Proving the ground-state spin of ions of spin 1 and 3/2 bridged by a radical ligand as the crystal field varies

The cluster has six orbitals and six electrons, with model parameters in eV:
- ion A: orbitals d₁ and d₂ at ε = −8.5; U = 6, J = 1
- ligand L: orbital π at ε = −0.5; U = 3
- ion B: orbitals d₁, d₂ and d₃ at ε = −12.5; U = 6, J = 1
Each atom has Σ εᵢnᵢ + U Σ nᵢ↑nᵢ↓, plus Kanamori's (U − 5J/2)nᵢnⱼ − 2J Sᵢ·Sⱼ + J(c†ᵢ↑c†ᵢ↓cⱼ↓cⱼ↑ + h.c.) for each pair of its orbitals. The hopping −t Σσ (c†ᵢσ cⱼσ + h.c.) has t = 0.3 for A(d₁)–L(π) and B(d₁)–L(π); t = 0.1 for A(d₁)–B(d₁).

Let H(λ) be this Hamiltonian with λ eV added to the levels of A(d₂) and B(d₂). E(S) is the finite model's lowest energy with six electrons and total spin S. Which spin is lowest at each point of 1.5 ≤ λ ≤ 5?

Lower bounds are rounded down (after a tiny safety margin that can shift even round values), intervals where the spin is proved are rounded inwards, and those that contain a crossing outwards. Percentages come from the printed intervals.

Values on a grid prove nothing in between, but each E is a minimum of functions linear in λ, and so is concave. It therefore lies above the chord through any two lower bounds, between their points, and below the straight line ⟨H(λ)⟩ of any one trial state, whose slope is that state's occupation of the raised orbitals. The lower bounds below come from verified Cholesky factorizations (the numbers of multiplets are 175 for S = 0, 189 for S = 1 and 35 for S = 2; 0.3 s in all), and the lines from the lowest state at each point, rounded upwards.

λ | E(0) ≥ | line above E(0) | E(1) ≥ | line above E(1) | E(2) ≥ | line above E(2) | other spins ≥
1.5 | −40.0747 | −43.0746 + 2.0001λ | −40.1124 | −43.1123 + 2.0001λ | −40.1349 | −43.1348 + 2.0001λ | −40.0001
2.5 | −38.0747 | −43.0746 + 2.0001λ | −38.1124 | −43.1123 + 2.0001λ | −38.1349 | −43.1348 + 2.0001λ | −38.0001
2.8 | −37.4747 | −43.0746 + 2.0001λ | −37.5124 | −43.1123 + 2.0001λ | −37.5349 | −43.1348 + 2.0001λ | −37.4001
2.85 | −37.3747 | −43.0746 + 2.0001λ | −37.4124 | −43.1123 + 2.0001λ | −37.4349 | −43.1348 + 2.0001λ | −37.3001
2.88 | −37.3147 | −43.0746 + 2.0001λ | −37.3779 | −40.4175 + 1.0555λ | −37.3749 | −43.1348 + 2.0001λ | −37.2401
3 | −37.0747 | −43.0746 + 2.0001λ | −37.2515 | −40.4056 + 1.0514λ | −37.1829 | −40.3365 + 1.0513λ | −37.0001
3.6 | −36.4745 | −36.7431 + 0.0747λ | −36.6256 | −40.3567 + 1.0365λ | −36.5570 | −40.2878 + 1.0364λ | −35.8001
3.78 | −36.4617 | −36.7191 + 0.0682λ | −36.4393 | −40.3447 + 1.0333λ | −36.3708 | −40.2759 + 1.0332λ | −35.4401
4 | −36.4475 | −36.6923 + 0.0613λ | −36.2805 | −36.519 + 0.0597λ | −36.1439 | −40.2627 + 1.0298λ | −35.0001
5 | −36.3980 | −36.5979 + 0.0401λ | −36.2324 | −36.426 + 0.0388λ | −35.1199 | −40.2164 + 1.0194λ | −33.0001

The lines above E(0) from λ = 4 and 5 meet at λ ≈ 4.453, at a height of −36.4193. The nearest rival chord, under E(1), is at −36.2587 there and clears both ends too, so S = 0 on that whole interval. Between λ = 2.85 and 2.88, the chord under E(1) minus the line −43.1348 + 2.0001λ above E(2) goes from 0.022115 to −0.003388, which gives S = 2 from 2.85 up to 2.8760. Between λ = 3.6 and 3.78, the chord under E(0) minus the line −40.3567 + 1.0365λ above E(1) goes from 0.1508 to −0.02297, which gives S = 1 from 3.6 up to 3.756. Between λ = 3.78 and 3.6, the chord under E(1) minus the line −36.7191 + 0.0682λ above E(0) goes from 0.022004 to −0.15202, which gives S = 0 from 3.78 down to 3.7573. The points were chosen one at a time, each near the middle of a long stretch that was still open. Using every interval's chords and the lines from its two ends, they decide this much:

point added | proved | share of the range left open
1.5 and 5 | S = 2 on (1.5, 1.52); S = 0 on (4.85, 5) | 95%
4 | S = 2 on (1.5, 1.54); S = 0 on (3.89, 5) | 67%
3 | S = 2 on (1.5, 1.73); S = 1 on (2.93, 3.41); S = 0 on (3.82, 5) | 46%
2.5 | S = 2 on (1.5, 2.57); S = 1 on (2.92, 3.41); S = 0 on (3.82, 5) | 22%
3.6 | S = 2 on (1.5, 2.57); S = 1 on (2.92, 3.75); S = 0 on (3.8, 5) | 11%
2.8 | S = 2 on (1.5, 2.831); S = 1 on (2.904, 3.755); S = 0 on (3.793, 5) | 3.2%
2.85 | S = 2 on (1.5, 2.873); S = 1 on (2.892, 3.755); S = 0 on (3.793, 5) | 1.6%
3.78 | S = 2 on (1.5, 2.873); S = 1 on (2.892, 3.756); S = 0 on (3.758, 5) | 0.60%
2.88 | S = 2 on (1.5, 2.876); S = 1 on (2.8771, 3.7562); S = 0 on (3.7573, 5) | 0.063%

The quintet and the triplet cross somewhere in 2.8760 ≤ λ ≤ 2.8771. At λ = 2.88 their lines' slopes are 2.0001 and 1.0555, so raising λ favours the triplet. The triplet and the singlet cross somewhere in 3.7562 ≤ λ ≤ 3.7573. At λ = 3.78 their lines' slopes are 1.0333 and 0.0682, so raising λ favours the singlet.